Two-electron density-matrix bounds for the H₆⁻ pyramid at 0.7 Å, (7e, 6o)

The 6 protons form a pentagonal pyramid (apex last), whose edges all have the length 0.7 Å. H is the Coulomb Hamiltonian of 7 electrons in all 6 orbitals of STO-6G, taken as natural orbitals of the lowest ²A′. This finite model is defined by its integrals in double precision, and its lower bounds say nothing about the continuum.

Orbitals (Cs labels; main atomic weights):
1 (a′): σ; H1/H2/H3/H4/H5 1s 79%, H6 1s 21%
2 (a′): σ; H1/H2 1s 52%, H4 1s 40%
3 (a″): σ; H3/H5 1s 72%, H1/H2 1s 28%
4 (a′): σ*; H6 1s 79%, H1/H2/H3/H4/H5 1s 21%
5 (a′): σ*; H3/H5 1s 52%, H4 1s 40%
6 (a″): σ*; H1/H2 1s 72%, H3/H5 1s 28%

The determinant Φ with occupations |222100⟩ and unpaired spins up lies at −1.6631 hartree. E is H's lowest doublet eigenvalue, in millihartree (mEh) from there, and −E will be called the correlation energy. How closely does each positivity condition bound E, and what does it forbid?

Energy bounds are rounded outwards (lower ones down, upper ones up). The gaps and percentages that follow come from the printed numbers, and are rounded down where marked ≥.

⟨H⟩ is linear in the one- and two-electron density matrices (the moments), so its minimum under conditions that every state obeys is a lower bound, here certified in interval arithmetic. The minimizing moments are called the optimum. With annihilators a, occupations n = a†a and their total N, ⟨B†B⟩ ≥ 0 for any linear combination B of monomials aa (D), a†a† (Q) or a†a (G). For aaa (T1) or a†aa (T2), the three-electron terms cancel in ⟨B†B + BB†⟩ ≥ 0. With S_z = S = 1/2, the sum rules are ⟨X(N↑ − 4)⟩ = ⟨X(N↓ − 3)⟩ = ⟨XS₊⟩ = 0 for X = 1 or a†a. They fix 6 ↑↑, 12 ↑↓ and 3 ↓↓ electron pairs, and 1, 6 and 3 hole pairs. The 500 distinct moments fill blocks of these sizes.
operators | A′ | A″
D, Q, ΔS_z = 0 | 20 | 16
D, Q, ΔS_z = ±1 | 7 | 8
G, ΔS_z = 0 | 40 | 32
G, ΔS_z = ±1 | 20 | 16
T1, ΔS_z = ±1/2 | 44 | 46
T1, ΔS_z = ±3/2 | 8 | 12
T2, ΔS_z = ±1/2 | 156 | 150
T2, ΔS_z = ±3/2 | 44 | 46

H couples Φ by V = 167 mEh to a function with occupations |211111⟩ that lies Δ = 2668 above it, so those two alone reach about Δ/2 − √(V² + Δ²/4) = −10. Full CI (108 ²A′ functions) gives a state Ψ with the leading weights |222100⟩ 0.986, |211111⟩ 0.0033, |220120⟩ 0.0017, |202120⟩ 0.0017, |220102⟩ 0.0017, |202102⟩ 0.0017 and occupations 1.997, 1.987, 1.987, 1.000, 0.014, 0.014. Ψ proves E ≤ −38.5638 and is numerically exact, so a lower bound's gap to that is its own slack. Among cheaper upper bounds, CISD (45 functions) gives −38.22, CISDT (88 functions) gives −38.36 and CISDTQ (106 functions) gives −38.5636, with excitations counted by orbital occupations.

In the ladder, Pauli caps each spin orbital at one electron. An eigenvalue is the least value of a condition's mean square over B with coefficients of norm 1, and the last column has those below −10⁻⁵ of the next two conditions, at each optimum.
conditions | E ≥ | gap | gap over −E | seconds | eigenvalues
D | −3837 | 3798.4362 | 9850% | 0.2 | Q −1.7, G −4.7
D+Pauli | −1901 | 1862.4362 | 4829% | 0.2 | Q −0.96, G −3.2
DQ | −110.3 | 71.7362 | 186% | 0.3 | G −0.080, T1 −0.046
DG | −50.54 | 11.9762 | 31% | 0.4 | Q −0.0085, T1 −0.0097
DQG | −43.22 | 4.6562 | 12% | 0.5 | T1 −0.0031, T2 −0.0060
DQG+T1 | −38.916 | 0.3522 | 0.91% | 0.7 | T2 −0.00019
DQG+T2 | −38.5763 | 0.0125 | 0.032% | 3.3 | –
DQG+T1+T2 | −38.5756 | 0.0118 | 0.031% | 4.1 | –

D alone lets orbital 1 [σ] hold 3.40 electrons, and Pauli closes 51% of the D gap.

The D+Pauli optimum violates Q, for example on orbitals 1, 2 [σ]. Take B₁ = a†₂↑a†₂↓ and B₂ = a†₁↑a†₁↓.
rounded mean of | Ψ | D+Pauli
B₁†B₁ = (1−n₂↑)(1−n₂↓) = 1 − n₂↑ − n₂↓ + n₂↑n₂↓ | 0.004 | 0.666
B₂†B₂ = (1−n₁↑)(1−n₁↓) = 1 − n₁↑ − n₁↓ + n₁↑n₁↓ | 0.000 | 0.612
B₁†B₂ = a₂↓a₂↑a†₁↑a†₁↓ = a†₁↑a†₁↓a₂↓a₂↑ | 0.001 | −1.341
For B = B₁ + B₂, the last column gives ⟨B†B⟩ = 0.666 + 0.612 − 2×1.341 = −1.404, against 0.006 in Ψ. In all, Q closes 96% of the D+Pauli gap. Imposing this 2×2 block alone gives E ≥ −1861, or 2.2% of the gain from Q. All of Q on these 2 orbitals gives E ≥ −1729, or 9.6% of that gain.

The DQ optimum violates G, for example on orbitals 5, 6 [σ*]. Take B₁ = a†₅↑a₆↑ and B₂ = a†₆↓a₅↓.
rounded mean of | Ψ | DQ
B₁†B₁ = (1−n₅↑)n₆↑ = n₆↑ − n₅↑n₆↑ | 0.006 | 0.004
B₂†B₂ = n₅↓(1−n₆↓) = n₅↓ − n₅↓n₆↓ | 0.005 | −0.006
B₁†B₂ = a†₆↑a₅↑a†₆↓a₅↓ = a†₆↑a†₆↓a₅↓a₅↑ | 0.003 | 0.019
The last column's −0.006 for B₂ is already impossible, and the cross term makes it worse. For B = B₁ − B₂, ⟨B†B⟩ = 0.004 − 0.006 − 2×0.019 = −0.040, against 0.005 in Ψ. In all, G closes 94% of the DQ gap. Imposing this 2×2 block alone gives E ≥ −101.6, or 13% of the gain from G. All of G on these 2 orbitals gives E ≥ −95.6, or 22% of that gain.

The DG optimum violates Q, for example on orbitals 2, 3 [σ] and 5, 6 [σ*]. Take B₁ = a†₅↑a†₅↓, B₂ = a†₆↑a†₆↓, B₃ = a†₃↑a†₃↓ and B₄ = a†₂↑a†₂↓.
rounded mean of | Ψ | DG
B₁†B₁ = (1−n₅↑)(1−n₅↓) = 1 − n₅↑ − n₅↓ + n₅↑n₅↓ | 0.9906 | 0.9891
B₂†B₂ = (1−n₆↑)(1−n₆↓) = 1 − n₆↑ − n₆↓ + n₆↑n₆↓ | 0.9906 | 0.9891
B₃†B₃ = (1−n₃↑)(1−n₃↓) = 1 − n₃↑ − n₃↓ + n₃↑n₃↓ | 0.0037 | 0.0041
B₄†B₄ = (1−n₂↑)(1−n₂↓) = 1 − n₂↑ − n₂↓ + n₂↑n₂↓ | 0.0037 | 0.0041
B₁†B₂ = a₅↓a₅↑a†₆↑a†₆↓ = a†₆↑a†₆↓a₅↓a₅↑ | 0.0032 | 0.0057
B₁†B₃ = a₅↓a₅↑a†₃↑a†₃↓ = a†₃↑a†₃↓a₅↓a₅↑ | −0.0410 | −0.0545
B₁†B₄ = a₅↓a₅↑a†₂↑a†₂↓ = a†₂↑a†₂↓a₅↓a₅↑ | −0.0410 | −0.0545
B₂†B₃ = a₆↓a₆↑a†₃↑a†₃↓ = a†₃↑a†₃↓a₆↓a₆↑ | −0.0410 | −0.0545
B₂†B₄ = a₆↓a₆↑a†₂↑a†₂↓ = a†₂↑a†₂↓a₆↓a₆↑ | −0.0410 | −0.0545
B₃†B₄ = a₃↓a₃↑a†₂↑a†₂↓ = a†₂↑a†₂↓a₃↓a₃↑ | 0.0031 | 0.0015
For B = B₁ + B₂ + 7B₃ + 7B₄, the last column gives ⟨B†B⟩ = 0.9891 + 0.9891 + 49×0.0041 + 49×0.0041 + 2×0.0057 − 14×0.0545 − 14×0.0545 − 14×0.0545 − 14×0.0545 + 98×0.0015 = −0.5136, against 0.3580 in Ψ. In all, Q closes 61% of the DG gap. Imposing this 4×4 block alone gives E ≥ −48.38, or 30% of the gain from Q. All of Q on these 4 orbitals gives E ≥ −47.78, or 38% of that gain.

The DQG optimum violates T1, for example on orbitals 2, 3 [σ] and 4, 5, 6 [σ*]. Take B₁ = a₆↓a₅↑a₄↓, B₂ = a₆↓a₃↓a₃↑ and B₃ = a₆↓a₂↓a₂↑ (braces are anticommutators).
rounded mean of | Ψ | DQG
{B₁†, B₁} = n₄↓n₅↑n₆↓ + (1−n₄↓)(1−n₅↑)(1−n₆↓) = 1 − n₄↓ − n₅↑ − n₆↓ + n₄↓n₅↑ + n₄↓n₆↓ + n₅↑n₆↓ | 0.9868 | 0.9880
{B₂†, B₂} = n₃↑n₃↓n₆↓ + (1−n₃↑)(1−n₃↓)(1−n₆↓) | 0.0046 | 0.0033
{B₃†, B₃} = n₂↑n₂↓n₆↓ + (1−n₂↑)(1−n₂↓)(1−n₆↓) | 0.0046 | 0.0033
{B₁†, B₂} = [n₆↓ + (1−n₆↓)]a†₄↓a†₅↑a₃↓a₃↑ = a†₄↓a†₅↑a₃↓a₃↑ | 0.0177 | 0.0316
{B₁†, B₃} = [n₆↓ + (1−n₆↓)]a†₄↓a†₅↑a₂↓a₂↑ = a†₄↓a†₅↑a₂↓a₂↑ | −0.0177 | −0.0316
{B₂†, B₃} = [n₆↓ + (1−n₆↓)]a†₃↑a†₃↓a₂↓a₂↑ = a†₃↑a†₃↓a₂↓a₂↑ | 0.0031 | 0.0027
For B = B₁ − 11B₂ + 11B₃, the last column gives ⟨B†B + BB†⟩ = 0.9880 + 121×0.0033 + 121×0.0033 − 22×0.0316 − 22×0.0316 − 242×0.0027 = −0.2572, against 0.5710 in Ψ. In all, T1 closes 92% of the DQG gap. Imposing this 3×3 block alone gives E ≥ −43.02, or 4.6% of the gain from T1. All of T1 on these 5 orbitals gives E ≥ −40.79, or 56% of that gain.

The DQG optimum violates T2, for example on orbitals 2, 3 [σ] and 4, 5, 6 [σ*]. Take B₁ = a†₂↑a₅↓a₄↓, B₂ = a†₆↑a₅↓a₃↓ and B₃ = a†₅↑a₅↓a₂↓.
rounded mean of | Ψ | DQG
{B₁†, B₁} = (1−n₂↑)n₄↓n₅↓ + n₂↑(1−n₄↓)(1−n₅↓) = n₂↑ − n₂↑n₄↓ − n₂↑n₅↓ + n₄↓n₅↓ | 0.9889 | 0.9899
{B₂†, B₂} = n₃↓n₅↓(1−n₆↑) + (1−n₃↓)(1−n₅↓)n₆↑ | 0.0046 | 0.0030
{B₃†, B₃} = n₂↓(1−n₅↑)n₅↓ + (1−n₂↓)n₅↑(1−n₅↓) | 0.0014 | 0.0006
{B₁†, B₂} = [n₅↓ + (1−n₅↓)]a†₄↓a†₆↑a₃↓a₂↑ = a†₄↓a†₆↑a₃↓a₂↑ | −0.0177 | −0.0316
{B₁†, B₃} = [n₅↓ + (1−n₅↓)]a†₄↓a†₅↑a₂↓a₂↑ = a†₄↓a†₅↑a₂↓a₂↑ | −0.0177 | −0.0316
{B₂†, B₃} = −[n₅↓ + (1−n₅↓)]a†₃↓a†₅↑a₆↑a₂↓ = −a†₃↓a†₅↑a₆↑a₂↓ | −0.0014 | −0.0012
For B = B₁ + 8B₂ + 13B₃, the last column gives ⟨B†B + BB†⟩ = 0.9899 + 64×0.0030 + 169×0.0006 − 16×0.0316 − 26×0.0316 − 208×0.0012 = −0.2935, against 0.4853 in Ψ. In all, T2 closes 99.7% of the DQG gap. Imposing this 3×3 block alone gives E ≥ −42.98, or 5.2% of the gain from T2. All of T2 on these 5 orbitals gives E ≥ −40.214, or 65% of that gain.

The DQG+T1 optimum violates T2, for example on orbitals 1 [σ] and 4 [σ*]. Take B₁ = a†₁↓a₄↓a₄↑ and B₂ = a†₁↓a₄↓a₁↑.
rounded mean of | Ψ | DQG+T1
{B₁†, B₁} = (1−n₁↓)n₄↑n₄↓ + n₁↓(1−n₄↑)(1−n₄↓) = n₁↓ − n₁↓n₄↑ − n₁↓n₄↓ + n₄↑n₄↓ | 0.000745 | 0.000785
{B₂†, B₂} = n₁↑(1−n₁↓)n₄↓ + (1−n₁↑)n₁↓(1−n₄↓) | 0.000781 | 0.000713
{B₁†, B₂} = [(1−n₁↓)n₄↓ − n₁↓(1−n₄↓)]a†₄↑a₁↑ = −(n₁↓ − n₄↓)a†₄↑a₁↑ | −0.000755 | −0.000763
In the last column the cross term's size exceeds the Cauchy–Schwarz limit √(0.000785×0.000713) = 0.000748. For B = B₁ + B₂, ⟨B†B + BB†⟩ = 0.000785 + 0.000713 − 2×0.000763 = −0.000028, against 0.000016 in Ψ. In all, T2 closes 97% of the DQG+T1 gap. Imposing this 2×2 block alone gains next to nothing. All of T2 on these 2 orbitals gives E ≥ −38.914, or 0.6% of the gain from T2.

The optima's moments, here and above, are uncertified. In this selection, n with no arrow counts both spins.
rounded mean of | Ψ | DQG+T1+T2 | DQG+T1 | DQG | DQ
n₁ | 1.997 | 1.997 | 1.997 | 1.996 | 1.991
n₂, n₃ | 1.987 | 1.987 | 1.987 | 1.986 | 1.965
n₄ | 1.000 | 1.000 | 1.000 | 1.003 | 1.009
n₅, n₆ | 0.014 | 0.014 | 0.014 | 0.015 | 0.035
a†₅↑a†₅↓a₂↓a₂↑ | −0.041 | −0.041 | −0.041 | −0.041 | −0.100
a†₅↑a†₅↓a₁↓a₁↑ | −0.014 | −0.014 | −0.016 | −0.015 | −0.027

So −38.5756 ≤ E ≤ −38.5638. CISD provably holds at least 38.22/43.22 ≥ 88.4% of the correlation energy by DQG, and 38.22/38.5756 ≥ 99.0% by DQG+T1+T2.